Two-electron density-matrix bounds for nitrobenzene (C₆H₅NO₂), (10e, 9o)

The model geometry is planar C2v, with these bond lengths in Å: each N–O 1.21; C1–N 1.44; C1–C2, C1–C6 1.39; C2–C3, C5–C6 1.38; C3–C4, C4–C5 1.39; C2–H1, C6–H5 1.08; C3–H2, C5–H4 1.08; C4–H3 1.08. Angles: C2–C1–N 119°, O1–N–C1 118°, C3–C2–C1 119°, H1–C2–C1 119°, H2–C3–C2 120°. H is the Coulomb Hamiltonian of 10 electrons in the 9 natural orbitals of a ¹A₁ CASSCF/6-31G solution, with 27 inner orbitals (16 a₁, 11 b₂) kept full. This finite model is defined by its integrals in double precision, and its lower bounds say nothing about the continuum.

Orbitals (C2v labels; main atomic weights):
1 (b₁): π(N–O); N 2p 60%, O 2p 38%
2 (b₁): π(C–C); C2/C6 2p 33%, C3/C5 2p 32%, C1 2p 18%
3 (a₂): π(C2–C3, C5–C6); C2/C6 2p 51%, C3/C5 2p 49%
4 (b₁): π(C–C); C1 2p 33%, C4 2p 33%, C3/C5 2p 18%
5 (a₂): nonbonding π; O 2p 100%
6 (b₁): π*(N–O); O 2p 51%, N 2p 30%
7 (a₂): π*(C2–C3, C5–C6); C3/C5 2p 51%, C2/C6 2p 49%
8 (b₁): π*(C–N, C–C); C4 2p 30%, C1 2p 27%, C3/C5 2p 16%
9 (b₁): π*(C–C); C1/C3/C5 2p 49%, C2/C6 2p 34%

The determinant Φ with occupations |222220000⟩ lies at −433.9652 hartree. E is H's lowest singlet eigenvalue, in millihartree (mEh) from there, and −E will be called the correlation energy. How closely does each positivity condition bound E, and what does it forbid?

Energy bounds are rounded outwards (lower ones down, upper ones up). The gaps and percentages that follow come from the printed numbers, and are rounded down where marked ≥.

⟨H⟩ is linear in the one- and two-electron density matrices (the moments), so its minimum under conditions that every state obeys is a lower bound, here certified in interval arithmetic. The minimizing moments are called the optimum. With annihilators a, occupations n = a†a and their total N, ⟨B†B⟩ ≥ 0 for any linear combination B of monomials aa (D), a†a† (Q) or a†a (G). For aaa (T1) or a†aa (T2), the three-electron terms cancel in ⟨B†B + BB†⟩ ≥ 0. The moments are spin-invariant, and obey the sum rules ⟨X(N − 10)⟩ = ⟨XS_z⟩ = 0 for X = 1 or a†a. So the 10 electrons form 15 singlet and 30 triplet pairs, and the 8 holes 10 and 18. The 918 distinct moments fill blocks of these sizes.
operators | A₁ | A₂ | B₁ | B₂
D, Q, spin 0 | 27 | 0 | 0 | 18
D, Q, spin 1 | 18 | 0 | 0 | 18
G, spin 0 | 45 | 0 | 0 | 36
G, spin 1 | 45 | 0 | 0 | 36
T1, spin 1/2 | 0 | 116 | 124 | 0
T1, spin 3/2 | 0 | 46 | 38 | 0
T2, spin 1/2 | 0 | 351 | 378 | 0
T2, spin 3/2 | 0 | 162 | 162 | 0

H couples Φ by V = 168 mEh to a function with occupations |222202000⟩ that lies Δ = 582 above it, so those two alone reach about Δ/2 − √(V² + Δ²/4) = −45. Full CI (2,688 ¹A₁ functions) gives a state Ψ with the leading weights |222220000⟩ 0.813, |222202000⟩ 0.052, |221120110⟩ 0.023, |220220200⟩ 0.020, |222020020⟩ 0.013, |211220101⟩ 0.012 and occupations 1.987, 1.958, 1.898, 1.897, 1.859, 0.164, 0.103, 0.096, 0.039. Ψ proves E ≤ −140.647 and is numerically exact, so a lower bound's gap to that is its own slack. Among cheaper upper bounds, CISD (123 functions) gives −124.7, CISDT (545 functions) gives −126.4 and CISDTQ (1,401 functions) gives −139.88.

In the ladder, Pauli caps each spin orbital at one electron. An eigenvalue is the least value of a condition's mean square over B with coefficients of norm 1, and the last column has those below −10⁻⁵ of the next two conditions, at each optimum.
conditions | E ≥ | gap | gap over −E | seconds | eigenvalues
D | −5678 | 5537.353 | 3937% | 0.8 | Q −4.0, G −20
D+Pauli | −4230 | 4089.353 | 2908% | 0.9 | Q −1.0, G −8.0
DQ | −862 | 721.353 | 513% | 1.0 | G −3.0, T1 −0.50
DG | −187.2 | 46.553 | 33% | 1.3 | Q −0.12, T1 −0.12
DQG | −158.16 | 17.513 | 12% | 1.4 | T1 −0.016, T2 −0.023
DQG+T1 | −146.71 | 6.063 | 4.3% | 3.2 | T2 −0.0089
DQG+T2 | −141.416 | 0.769 | 0.55% | 24 | –
DQG+T1+T2 | −141.415 | 0.768 | 0.55% | 26 | –

D alone lets orbital 1 [π(N–O)] hold 4.90 electrons, and Pauli closes 26% of the D gap.

The D+Pauli optimum violates Q, for example on orbitals 1 [π(N–O)] and 5 [nonbonding π]. For B = a†₁↑a†₅↑, B†B = (1−n₁↑)(1−n₅↑) = 1 − n₁↑ − n₅↑ + n₁↑n₅↑ has the rounded mean 0.000 in Ψ, but −0.995 in that optimum. In all, Q closes 82% of the D+Pauli gap. Imposing this inequality alone gives E ≥ −3799, or 13% of the gain from Q. All of Q on these 2 orbitals gives E ≥ −3401, or 25% of that gain.

The DQ optimum violates G, for example on orbitals 3 [π(C2–C3, C5–C6)], 6 [π*(N–O)] and 7 [π*(C2–C3, C5–C6)]. Take B₁ = a†₆↑a₃↓ and B₂ = a†₆↑a₇↓.
rounded mean of | Ψ | DQ
B₁†B₁ = n₃↓(1−n₆↑) = n₃↓ − n₃↓n₆↑ | 0.872 | −0.090
B₂†B₂ = (1−n₆↑)n₇↓ = n₇↓ − n₆↑n₇↓ | 0.044 | −0.194
B₁†B₂ = (1 − n₆↑)a†₃↓a₇↓ | −0.001 | −0.624
The last column's −0.194 for B₂ is already impossible, and the cross term makes it worse. For B = B₁ + B₂, ⟨B†B⟩ = −0.090 − 0.194 − 2×0.624 = −1.532, against 0.914 in Ψ. In all, G closes 98% of the DQ gap. Imposing this 2×2 block alone gains next to nothing. All of G on these 3 orbitals gives E ≥ −842, or 2.8% of the gain from G.

The DG optimum violates Q, for example on orbitals 5 [nonbonding π] and 6 [π*(N–O)]. Take B₁ = a†₆↑a†₆↓ and B₂ = a†₅↑a†₅↓.
rounded mean of | Ψ | DG
B₁†B₁ = (1−n₆↑)(1−n₆↓) = 1 − n₆↑ − n₆↓ + n₆↑n₆↓ | 0.902 | 0.855
B₂†B₂ = (1−n₅↑)(1−n₅↓) = 1 − n₅↑ − n₅↓ + n₅↑n₅↓ | 0.070 | 0.035
B₁†B₂ = a₆↓a₆↑a†₅↑a†₅↓ = a†₅↑a†₅↓a₆↓a₆↑ | −0.231 | −0.236
In the last column the cross term's size exceeds the Cauchy–Schwarz limit √(0.855×0.035) = 0.173. For B = B₁ + 3B₂, ⟨B†B⟩ = 0.855 + 9×0.035 − 6×0.236 = −0.246, against 0.146 in Ψ. In all, Q closes 62% of the DG gap. Imposing this 2×2 block alone gives E ≥ −186.2, or 3.4% of the gain from Q. All of Q on these 2 orbitals gives E ≥ −186.2, or 3.4% of that gain.

The DQG optimum violates T1, for example on orbitals 3 [π(C2–C3, C5–C6)], 4 [π(C–C)], 7 [π*(C2–C3, C5–C6)], 8 [π*(C–N, C–C)] and 9 [π*(C–C)]. Take B₁ = a₉↑a₈↑a₇↑ and B₂ = a₉↑a₄↑a₃↑ (braces are anticommutators).
rounded mean of | Ψ | DQG
{B₁†, B₁} = n₇↑n₈↑n₉↑ + (1−n₇↑)(1−n₈↑)(1−n₉↑) = 1 − n₇↑ − n₈↑ − n₉↑ + n₇↑n₈↑ + n₇↑n₉↑ + n₈↑n₉↑ | 0.891 | 0.905
{B₂†, B₂} = n₃↑n₄↑n₉↑ + (1−n₃↑)(1−n₄↑)(1−n₉↑) | 0.013 | 0.002
{B₁†, B₂} = [n₉↑ + (1−n₉↑)]a†₇↑a†₈↑a₄↑a₃↑ = a†₇↑a†₈↑a₄↑a₃↑ | −0.067 | −0.077
In the last column the cross term's size exceeds the Cauchy–Schwarz limit √(0.905×0.002) = 0.043. For B = B₁ + 8B₂, ⟨B†B + BB†⟩ = 0.905 + 64×0.002 − 16×0.077 = −0.199, against 0.651 in Ψ. In all, T1 closes 65% of the DQG gap. Imposing this 2×2 block alone gives E ≥ −158.10, or 0.5% of the gain from T1. All of T1 on these 5 orbitals gives E ≥ −157.54, or 5.4% of that gain.

The DQG optimum violates T2, for example on orbitals 4 [π(C–C)], 7 [π*(C2–C3, C5–C6)] and 9 [π*(C–C)]. For B = a†₇↓a₉↑a₄↑, {B†, B} = n₄↑(1−n₇↓)n₉↑ + (1−n₄↑)n₇↓(1−n₉↑) = n₇↓ − n₄↑n₇↓ + n₄↑n₉↑ − n₇↓n₉↑ has the mean 0.008 in Ψ, but −0.006 in that optimum. In all, T2 closes 96% of the DQG gap. Imposing this inequality alone gives E ≥ −158.04, or 0.7% of the gain from T2. All of T2 on these 3 orbitals gives E ≥ −157.74, or 2.5% of that gain.

The DQG+T1 optimum violates T2, for example on orbitals 3 [π(C2–C3, C5–C6)] and 5 [nonbonding π]. For B = a†₅↓a₅↑a₃↑, {B†, B} = n₃↑n₅↑(1−n₅↓) + (1−n₃↑)(1−n₅↑)n₅↓ = n₅↓ + n₃↑n₅↑ − n₃↑n₅↓ − n₅↑n₅↓ has the mean 0.0002 in Ψ, but −0.0008 in that optimum. In all, T2 closes 87% of the DQG+T1 gap. Imposing this inequality alone gains next to nothing. All of T2 on these 2 orbitals gains next to nothing.

The optima's moments, here and above, are uncertified. In this selection, n with no arrow counts both spins, and S is an orbital's spin.
rounded mean of | Ψ | DQG+T1+T2 | DQG+T1 | DQG | DQ
n₁ | 1.987 | 1.987 | 1.984 | 1.982 | 1.966
n₂ | 1.958 | 1.957 | 1.957 | 1.946 | 1.010
n₃ | 1.898 | 1.895 | 1.886 | 1.886 | 1.000
n₄ | 1.897 | 1.895 | 1.884 | 1.885 | 1.016
n₅ | 1.859 | 1.859 | 1.858 | 1.854 | 1.000
n₆ | 0.164 | 0.165 | 0.173 | 0.176 | 1.002
n₇ | 0.103 | 0.105 | 0.114 | 0.116 | 1.000
n₈ | 0.096 | 0.097 | 0.104 | 0.105 | 1.005
n₉ | 0.039 | 0.039 | 0.040 | 0.050 | 1.000
a†₆↑a†₆↓a₅↓a₅↑ | −0.231 | −0.232 | −0.232 | −0.233 | 0.007
a†₇↑a†₇↓a₃↓a₃↑ | −0.148 | −0.149 | −0.151 | −0.144 | 0.255
a†₈↑a†₈↓a₄↓a₄↑ | −0.120 | −0.120 | −0.121 | −0.122 | −0.366
S₄·S₇ | −0.023 | −0.024 | −0.025 | −0.027 | 0.042
S₃·S₈ | −0.018 | −0.018 | −0.020 | −0.019 | 0.085

So −141.415 ≤ E ≤ −140.647. CISD provably holds at least 124.7/158.16 ≥ 78.8% of the correlation energy by DQG, and 124.7/141.415 ≥ 88.1% by DQG+T1+T2.